Euler–Rayleigh sums for a confined well in two dimensions

(a) A particle in two dimensions is kept in r < 1, with ∂ψ/∂n = −ψ at r = 1. It has H = p² − λv, with ħ = 1 and v = 1/r + 1. Enclose the coupling λ₁ above which it has a negative level. Also bound the next such coupling λ₂ with the same symmetry.
(b) As in (a), with v = 1/r + 2.
(c) As in (a), with v = 1/r + 3.

Bounds are rounded outwards (lower ones down, upper ones up). Gaps and percentages come from the rounded numbers as printed.

(a) The lowest state f is radial. Here ∇²f = f″ + f′/r, with weight r. The wall sets f′(1) = −f(1). The regular solution of −∇²f = λvf is Σ(−λ)ᵏfₖ, with f₀ = 1, and each rⁿ in vfₖ puts rⁿ⁺²/((n + 2)²) into fₖ₊₁. With cₖ = fₖ(1) + fₖ′(1), Σ(−λ)ᵏcₖ is entire of order ½ and equals Π(1 − λ/λⱼ). Newton's identities give sₖ = Σλⱼ⁻ᵏ, and sₖ^(−1/k) < λ₁ < sₖ₋₁/sₖ.

Order 1:
  f₁ = r + r²/4
  c₁ = 2 + 3/4 = 11/4
  s₁ = c₁ = 11/4
so λ₁ ≥ 0.3636.

Order 2:
  f₂ = r²/4 + 5r³/36 + r⁴/64
  c₂ = 3/4 + 5/9 + 5/64 = 797/576
  s₂ = c₁s₁ − 2c₂ = 121/16 − 797/288 = 1381/288
so λ₁ ≥ 0.4566 and λ₁ ≤ 0.5735.

Order 3:
  f₃ = r³/36 + 7r⁴/288 + 89r⁵/14400 + r⁶/2304
  c₃ = 1/9 + 35/288 + 89/2400 + 7/2304 = 5237/19200
  s₃ = c₁s₂ − c₂s₁ + 3c₃ = 15191/1152 − 8767/2304 + 5237/6400 = 48959/4800
so λ₁ ≥ 0.4611 and λ₁ ≤ 0.47013.

Order 4:
  f₄ = r⁴/576 + r⁵/480 + 439r⁶/518400 + 127r⁷/940800 + r⁸/147456
  c₄ = 5/576 + 1/80 + 3073/518400 + 127/117600 + 1/16384 = 45925081/1625702400
  s₄ = c₁s₃ − c₂s₂ + c₃s₁ − 4c₄ = 538549/19200 − 1100657/165888 + 57607/76800 − 45925081/406425600 = 1792465349/81285120
so λ₁ ≥ 0.461466 and λ₁ ≤ 0.462543.

So 0.461466 ≤ λ₁ ≤ 0.462543, a gap of 0.23% of λ₁ itself. Numerically (uncertified) λ₁ ≈ 0.4615055. On the same scale the lower bounds 0.363600, 0.456600, 0.461100 and 0.461466 miss it by 21%, 1.1%, 0.088% and 0.0086%, and the upper bounds 0.573500, 0.470130 and 0.462543 by 24%, 1.9% and 0.22%.

Removing the first term from s₂, which works best, gives λ₂ ≥ (1381/288 − 1/0.462543²)^(−1/2) ≥ 2.8, against about 3.41 (uncertified).

(b) Order 1:
  f₁ = r + r²/2
  c₁ = 2 + 3/2 = 7/2
  s₁ = c₁ = 7/2
so λ₁ ≥ 0.2857.

Order 2:
  f₂ = r²/4 + 5r³/18 + r⁴/16
  c₂ = 3/4 + 10/9 + 5/16 = 313/144
  s₂ = c₁s₁ − 2c₂ = 49/4 − 313/72 = 569/72
so λ₁ ≥ 0.3557 and λ₁ ≤ 0.4429.

Order 3:
  f₃ = r³/36 + 7r⁴/144 + 89r⁵/3600 + r⁶/288
  c₃ = 1/9 + 35/144 + 89/600 + 7/288 = 3793/7200
  s₃ = c₁s₂ − c₂s₁ + 3c₃ = 3983/144 − 2191/288 + 3793/2400 = 8653/400
so λ₁ ≥ 0.35889 and λ₁ ≤ 0.36532.

Order 4:
  f₄ = r⁴/576 + r⁵/240 + 439r⁶/129600 + 127r⁷/117600 + r⁸/9216
  c₄ = 5/576 + 1/40 + 3073/129600 + 127/14700 + 1/1024 = 6808441/101606400
  s₄ = c₁s₃ − c₂s₂ + c₃s₁ − 4c₄ = 60571/800 − 178097/10368 + 26551/14400 − 6808441/25401600 = 305388053/5080320
so λ₁ ≥ 0.359136 and λ₁ ≤ 0.359871.

So 0.359136 ≤ λ₁ ≤ 0.359871, a gap of 0.20% of λ₁ itself. Numerically (uncertified) λ₁ ≈ 0.3591620. On the same scale the lower bounds 0.285700, 0.355700, 0.358890 and 0.359136 miss it by 20%, 0.96%, 0.076% and 0.0072%, and the upper bounds 0.442900, 0.365320 and 0.359871 by 23%, 1.7% and 0.20%.

Removing the first term from s₂, which works best, gives λ₂ ≥ (569/72 − 1/0.359871²)^(−1/2) ≥ 2.3, against about 2.78 (uncertified).

(c) Order 1:
  f₁ = r + 3r²/4
  c₁ = 2 + 9/4 = 17/4
  s₁ = c₁ = 17/4
so λ₁ ≥ 0.2352.

Order 2:
  f₂ = r²/4 + 5r³/12 + 9r⁴/64
  c₂ = 3/4 + 5/3 + 45/64 = 599/192
  s₂ = c₁s₁ − 2c₂ = 289/16 − 599/96 = 1135/96
so λ₁ ≥ 0.2908 and λ₁ ≤ 0.3595.

Order 3:
  f₃ = r³/36 + 7r⁴/96 + 89r⁵/1600 + 3r⁶/256
  c₃ = 1/9 + 35/96 + 267/800 + 21/256 = 51349/57600
  s₃ = c₁s₂ − c₂s₁ + 3c₃ = 19295/384 − 10183/768 + 51349/19200 = 190381/4800
so λ₁ ≥ 0.29322 and λ₁ ≤ 0.29809.

Order 4:
  f₄ = r⁴/576 + r⁵/160 + 439r⁶/57600 + 1143r⁷/313600 + 9r⁸/16384
  c₄ = 5/576 + 3/80 + 3073/57600 + 1143/39200 + 81/16384 = 2682073/20070400
  s₄ = c₁s₃ − c₂s₂ + c₃s₁ − 4c₄ = 3236477/19200 − 679865/18432 + 872933/230400 − 2682073/5017600 = 1218696173/9031680
so λ₁ ≥ 0.293405 and λ₁ ≤ 0.293938.

So 0.293405 ≤ λ₁ ≤ 0.293938, a gap of 0.18% of λ₁ itself. Numerically (uncertified) λ₁ ≈ 0.2934231. On the same scale the lower bounds 0.235200, 0.290800, 0.293220 and 0.293405 miss it by 20%, 0.89%, 0.069% and 0.0062%, and the upper bounds 0.359500, 0.298090 and 0.293938 by 23%, 1.6% and 0.18%.

Removing the first term from s₂, which works best, gives λ₂ ≥ (1135/96 − 1/0.293938²)^(−1/2) ≥ 2, against about 2.37 (uncertified).